An acceptor in a spherical valence band

The Luttinger parameters are γ₁ = 1 and γ₂ = γ₃ = 0.4. With spin-3/2 matrices J, in effective atomic units, H = p² − 0.4(p·J)² − 1/r. Enclose E, the lowest level with total angular momentum F = 7/2 and even parity, in the 3D continuum.

Bounds are rounded outwards (lower ones down, upper ones up), and each ε up to which W ≥ 0 is proved is rounded down. Gaps and percentages come from the printed numbers.

The bands' inverse masses are 0.2 and 1.8. The kinetic energy is ½p·Gp for a 12×12 matrix G, whose symmetric choice has eigenvalues −0.6 (×4), 1.4 (×6) and 3 (×2). The momenta commute, so 0.8iε_abc J_c can be added to G_ab for free, which makes them 0.2 (×10) and 5 (×2).

The kinetic energy is at least 0.1p², and the sector's lowest Coulomb level has n = 3, so E ≥ −1/(2·0.2·3²) ≥ −0.2778. From above, the trial function r² e^(−λr) with nℓ = 3d has ⟨H⟩ = (43/70)λ² − (1/3)λ, and λ = 0.27 gives E ≤ −0.0452.

To prove E ≥ ε, show that H − ε has no negative eigenvalue. For a share t of the kinetic energy, write H − ε = [t(p² + λ²)/2 − 1/r] + W. The bracket is diagonal in the Sturmians, which are Coulomb functions with the common exponent λ and ⟨1/r⟩ = 1. Its entries are tλn − 1, with n = radial nodes + ℓ + 1, so only the first few are negative. W is a sum of squares ‖Xψ‖². Projecting each Xψ on a few Sturmians can only lower it, and leaves a finite matrix (Bazley–Fox).

Take t = 0.19, λ = 1.3 and ε = −0.1606, so that W = ½p·(G − 0.19)p + 0.00005. Drop the last term, which is positive. Let c₁ to c₈ be ψ's coefficients on (nℓ) = 3d, 4d, 5d, 5g, 6d, 6g, 7d, 7g. The bracket is nonnegative on all others, and on these it gives
  −0.259c₁² − 0.012c₂² + 0.235c₃² + 0.235c₄² + 0.482c₅² + 0.482c₆² + 0.729c₇² + 0.729c₈².
Projected on n ≤ 6, the term in p·(G − t)p adds
  2.008(c₁ + 0.3843c₂ − 0.06393c₃ + 0.9475c₄ − 0.1253c₅ + 0.3596c₆ − 0.06264c₇ + 0.1405c₈)²
  + 2.224(c₂ + 0.4014c₃ − 0.04939c₄ − 0.3260c₅ + 0.9356c₆ − 0.1630c₇ + 0.3657c₈)²
  + 2.028(c₃ − 0.1230c₄ + 0.003364c₅ − 6.411e-4 c₆ − 0.4060c₇ + 0.9109c₈)²
  + 0.04888(c₄ + 0.2091c₆ − 0.04566c₈)²
  + 0.01669(c₅ − 0.1906c₆ + (2/3)c₇ − 0.4470c₈)²
  + 0.03665(c₆ + (√22/11)c₈)²
  + 0.006500(c₇)²
  + 0.02909(c₈)².
The sum has the diagonal 1.75, 2.51, 2.63, 2.12, 0.767, 2.73, 1.14, 2.79. Eliminating c₈ down to c₁ gives the pivots 2.79, 0.850, 2.44, 0.547, 1.98, 0.785, 0.407, 0.0064. With no negative pivots, E ≥ −0.1606.

Now every square is projected on n ≤ N + 1. The upper bound is Rayleigh–Ritz's on n ≤ N, with its own λ, and both are checked in interval arithmetic.
N | functions | λ | t | lower | upper | gap/binding | seconds, given λ
3 | 1 | 1.3 | 0.194 | −0.165 | −0.04 | 0.79 | 0.2
4 | 2 | 1.2 | 0.198 | −0.164 | −0.04 | 0.78 | 0.1
5 | 4 | 1.2 | 0.199 | −0.15937 | −0.1578 | 0.0099 | 0.1
7 | 8 | 1.2 | 0.198 | −0.159035 | −0.15887 | 0.0010 | 0.1
9 | 12 | 1.2 | 0.198 | −0.158993 | −0.158962 | 1.9e-4 | 0.1
12 | 18 | 1.2 | 0.198 | −0.1589821 | −0.1589779 | 2.6e-5 | 0.1
16 | 26 | 1.5 | 0.14 | −0.15898004 | −0.15897965 | 2.5e-6 | 0.1
22 | 38 | 2 | 0.079 | −0.158979761 | −0.158979740 | 1.3e-7 | 0.2
The binding energy obeys 0.158979740 ≤ −E ≤ 0.158979761, and relative gaps use its lower end. The earlier lower bounds fall short of the best upper one by 75% (heaviest mass) and 1.0% (the worked projection).

At N = 12 and λ = 1.2, a small t leaves more Sturmians with tλn < 1, and a large t makes W ≥ 0 fail sooner:
t | 1/(tλ) | W ≥ 0 is proved up to ε = | lower
0.02 | 41.7 | −0.0144 | none found
0.05 | 16.7 | −0.0360 | none found
0.1 | 8.33 | −0.0720 | −0.159000
0.19 | 4.39 | −0.1368 | −0.1589831
0.198 | 4.21 | −0.1426 | −0.1589821

The best Ritz function's moments (uncertified), with the first trial's in brackets, are ⟨1/r⟩ ≈ 0.318 (0.0900), ⟨r⟩ ≈ 3.77 (13.0) and ⟨p²⟩ ≈ 1.52 (0.0729). The weights of ℓ = 2 and 4 are 0.4458 and 0.5542.

Other levels, bounded the same way:
sector | level | lower | upper | level − E ≥ | ≤
F = 3/2, even | 1 | −1.29016 | −1.29009 | −1.13119 | −1.13111
F = 3/2, odd | 1 | −0.57118 | −0.57116 | −0.41221 | −0.41218
F = 5/2, odd | 1 | −0.32865 | −0.32864 | −0.16968 | −0.16966

Varying a factor on γ₂ and γ₃:
factor | binding at least | at most
0.3 | 0.05620 | 0.05621
0.6 | 0.06911 | 0.06912
0.9 | 0.11613 | 0.11614
1 | 0.15897 | 0.15898